Rotating before bounding: seven Pauli strings on three qubits

Each site has a spin ½ with Pauli matrices X, Y, Z, and a string is a product of these. Enclose the lowest eigenvalue E₀ of
  (a) H = −Y₁ + 2X₁X₃ − Z₁X₃ − 2Z₂Z₃ + 2X₂Y₃ − 4Z₁X₂Z₃ − 2X₁X₂Y₃
  (b) H = Y₁ − 3X₁X₃ + 3Z₁X₃ + 4Z₂Z₃ − 3X₂Y₃ + 2Z₁X₂Z₃ + 4X₁X₂Y₃
  (c) H = Y₁ − X₁X₃ − Z₁X₃ − Z₂Z₃ + X₂Y₃ − Z₁X₂Z₃ − X₁X₂Y₃

Bounds, including intermediate ones, are rounded outwards (lower ones down, upper ones up). Percentages come from the rounded numbers as printed.

(a) A sum Σ aP of mutually anticommuting strings squares to Σ a², so it is at least −√(Σ a²). Splitting the terms into such groups,
  −Y₁ + 2X₁X₃ − 2X₁X₂Y₃ ≥ −√(1 + 4 + 4) = −3
  −Z₁X₃ − 4Z₁X₂Z₃ − 2Z₂Z₃ ≥ −√(1 + 16 + 4) = −√21
  2X₂Y₃ ≥ −2
and E₀ ≥ −5 − √21 ≥ −9.5826.

A unitary U = exp(iθG/2) keeps the spectrum but changes this bound, so G and θ can be chosen to improve it. A string P that anticommutes with G becomes U†PU = cP + i·sPG, where c = cos θ and s = sin θ. G = Z₁X₃ with c = 0.96, s = −0.28 sends
  −Y₁ → −0.96Y₁ − 0.28X₁X₃, 2X₁X₃ → 1.92X₁X₃ − 0.56Y₁, −2Z₂Z₃ → −1.92Z₂Z₃ − 0.56Z₁Z₂Y₃, 2X₂Y₃ → 1.92X₂Y₃ − 0.56Z₁X₂Z₃, −4Z₁X₂Z₃ → −3.84Z₁X₂Z₃ − 1.12X₂Y₃
and gives H′ = −1.52Y₁ + 1.64X₁X₃ − Z₁X₃ − 1.92Z₂Z₃ − 0.56Z₁Z₂Y₃ + 0.8X₂Y₃ − 4.4Z₁X₂Z₃ − 2X₁X₂Y₃.

Grouping again,
  −1.52Y₁ + 1.64X₁X₃ − 2X₁X₂Y₃ ≥ −3
  −Z₁X₃ − 4.4Z₁X₂Z₃ − 1.92Z₂Z₃ ≥ −4.904
  0.8X₂Y₃ − 0.56Z₁Z₂Y₃ ≥ −0.977
so E₀ ≥ −8.881.

For an upper bound, use the original H and take the state (unnormalized, with Z = 1 on ↑):
  (1 + 5i)|↑↑↑⟩ + (−2 + 2i)|↑↑↓⟩ + (2 + 2i)|↑↓↑⟩ + (5 − i)|↑↓↓⟩ − 5i|↓↑↑⟩ − 2|↓↑↓⟩ + 2i|↓↓↑⟩ − 5|↓↓↓⟩ on sites 1, 2 and 3, with ⟨Y₁⟩ = −2/63, ⟨X₁X₃⟩ = −8/21, ⟨Z₁X₃⟩ = 16/63, ⟨X₂Y₃⟩ = −13/21, ⟨Z₂Z₃⟩ = 13/21, ⟨X₁X₂Y₃⟩ = 58/63, ⟨Z₁X₂Z₃⟩ = 44/63
This gives ⟨H⟩ = 2/63 + 2·(−8/21) − 16/63 − 2·(13/21) + 2·(−13/21) − 4·(44/63) − 2·(58/63) = −170/21 ≤ −8.0952.

Hence −8.881 ≤ E₀ ≤ −8.0952, a gap of 9.7% of the trial energy's depth below the spectrum's mean (at 0). Numerically (uncertified) E₀ ≈ −8.1444, so the lower bound has 94% of the slack.

(b) Grouping the terms,
  Y₁ − 3X₁X₃ + 4X₁X₂Y₃ ≥ −√(1 + 9 + 16) = −√26
  3Z₁X₃ + 2Z₁X₂Z₃ + 4Z₂Z₃ ≥ −√(9 + 4 + 16) = −√29
  −3X₂Y₃ ≥ −3
and E₀ ≥ −3 − √26 − √29 ≥ −13.4842.

G = Z₁X₂Z₃ with c = 0.96, s = 0.28 sends
  Y₁ → 0.96Y₁ − 0.28X₁X₂Z₃, 3Z₁X₃ → 2.88Z₁X₃ + 0.84X₂Y₃, 4Z₂Z₃ → 3.84Z₂Z₃ − 1.12Z₁Y₂, −3X₂Y₃ → −2.88X₂Y₃ + 0.84Z₁X₃
and gives H′ = 0.96Y₁ − 0.28X₁X₂Z₃ − 3X₁X₃ + 3.72Z₁X₃ − 2.04X₂Y₃ + 3.84Z₂Z₃ − 1.12Z₁Y₂ + 2Z₁X₂Z₃ + 4X₁X₂Y₃.

Grouping again,
  0.96Y₁ − 3X₁X₃ − 0.28X₁X₂Z₃ + 4X₁X₂Y₃ ≥ −5.1
  −1.12Z₁Y₂ − 2.04X₂Y₃ ≥ −2.328
  3.72Z₁X₃ + 2Z₁X₂Z₃ + 3.84Z₂Z₃ ≥ −5.709
so E₀ ≥ −13.137.

For an upper bound, use the original H and take the state:
  (2 − i)|↑↑↑⟩ − 6|↑↑↓⟩ + 6i|↑↓↑⟩ + (−1 − 2i)|↑↓↓⟩ − i|↓↑↑⟩ + 6|↓↑↓⟩ − 6i|↓↓↑⟩ − |↓↓↓⟩ on sites 1, 2 and 3, with ⟨Y₁⟩ = −2/39, ⟨X₁X₃⟩ = 4/13, ⟨Z₁X₃⟩ = ⟨Z₁X₂Z₃⟩ = −4/13, ⟨X₂Y₃⟩ = 11/13, ⟨Z₂Z₃⟩ = −11/13, ⟨X₁X₂Y₃⟩ = −37/39
This gives ⟨H⟩ = −2/39 − 3·(4/13) + 3·(−4/13) + 4·(−11/13) − 3·(11/13) + 2·(−4/13) + 4·(−37/39) = −159/13 ≤ −12.2307.

Hence −13.137 ≤ E₀ ≤ −12.2307, a gap of 7.4% of the trial energy's depth below the spectrum's mean (at 0). Numerically E₀ ≈ −12.2892, so the lower bound has 94% of the slack.

(c) Grouping the terms,
  Y₁ − X₁X₃ − X₁X₂Y₃ ≥ −√(1 + 1 + 1) = −√3
  −Z₁X₃ − Z₁X₂Z₃ − Z₂Z₃ ≥ −√(1 + 1 + 1) = −√3
  X₂Y₃ ≥ −1
and E₀ ≥ −1 − 2√3 ≥ −4.4642.

G = X₁X₃ with c = 0.6, s = −0.8 sends
  Y₁ → 0.6Y₁ − 0.8Z₁X₃, −Z₁X₃ → −0.6Z₁X₃ − 0.8Y₁, −Z₂Z₃ → −0.6Z₂Z₃ − 0.8X₁Z₂Y₃, X₂Y₃ → 0.6X₂Y₃ − 0.8X₁X₂Z₃, −X₁X₂Y₃ → −0.6X₁X₂Y₃ + 0.8X₂Z₃
and gives H′ = −0.2Y₁ − 1.4Z₁X₃ − X₁X₃ − 0.6Z₂Z₃ − 0.8X₁Z₂Y₃ + 0.6X₂Y₃ − 0.8X₁X₂Z₃ − Z₁X₂Z₃ − 0.6X₁X₂Y₃ + 0.8X₂Z₃.
G = X₂Y₃ with c = 0.96, s = 0.28 sends
  −1.4Z₁X₃ → −1.344Z₁X₃ + 0.392Z₁X₂Z₃, −X₁X₃ → −0.96X₁X₃ + 0.28X₁X₂Z₃, −0.8X₁Z₂Y₃ → −0.768X₁Z₂Y₃ + 0.224X₁Y₂, −0.8X₁X₂Z₃ → −0.768X₁X₂Z₃ − 0.224X₁X₃, −Z₁X₂Z₃ → −0.96Z₁X₂Z₃ − 0.28Z₁X₃, 0.8X₂Z₃ → 0.768X₂Z₃ + 0.224X₃
and gives H″ = −0.2Y₁ − 1.624Z₁X₃ − 0.568Z₁X₂Z₃ − 1.184X₁X₃ − 0.488X₁X₂Z₃ − 0.6Z₂Z₃ − 0.768X₁Z₂Y₃ + 0.224X₁Y₂ + 0.6X₂Y₃ − 0.6X₁X₂Y₃ + 0.768X₂Z₃ + 0.224X₃.

Grouping again,
  −0.2Y₁ + 0.224X₁Y₂ − 0.488X₁X₂Z₃ − 0.6X₁X₂Y₃ ≥ −0.83
  0.224X₃ − 0.568Z₁X₂Z₃ − 0.6Z₂Z₃ − 0.768X₁Z₂Y₃ ≥ −1.151
  −1.184X₁X₃ − 1.624Z₁X₃ + 0.768X₂Z₃ + 0.6X₂Y₃ ≥ −2.234
so E₀ ≥ −4.215.

For an upper bound, use the original H and take the state:
  7|↑↑↑⟩ + i|↑↑↓⟩ + |↑↓↑⟩ − 7i|↑↓↓⟩ + (−6 − 3i)|↓↑↑⟩ + (2 + 2i)|↓↑↓⟩ + (2 − 2i)|↓↓↑⟩ + (−3 + 6i)|↓↓↓⟩ on sites 1, 2 and 3, with ⟨Y₁⟩ = −46/103, ⟨X₁X₃⟩ = 22/103, ⟨Z₁X₃⟩ = 36/103, ⟨X₂Y₃⟩ = −85/103, ⟨Z₂Z₃⟩ = 85/103, ⟨X₁X₂Y₃⟩ = 88/103, ⟨Z₁X₂Z₃⟩ = 26/103
This gives ⟨H⟩ = −46/103 − 22/103 − 36/103 − 85/103 − 85/103 − 26/103 − 88/103 = −388/103 ≤ −3.7669.

Hence −4.215 ≤ E₀ ≤ −3.7669, a gap of 12% of the trial energy's depth below the spectrum's mean (at 0). Numerically E₀ ≈ −3.7804, so the lower bound has 97% of the slack.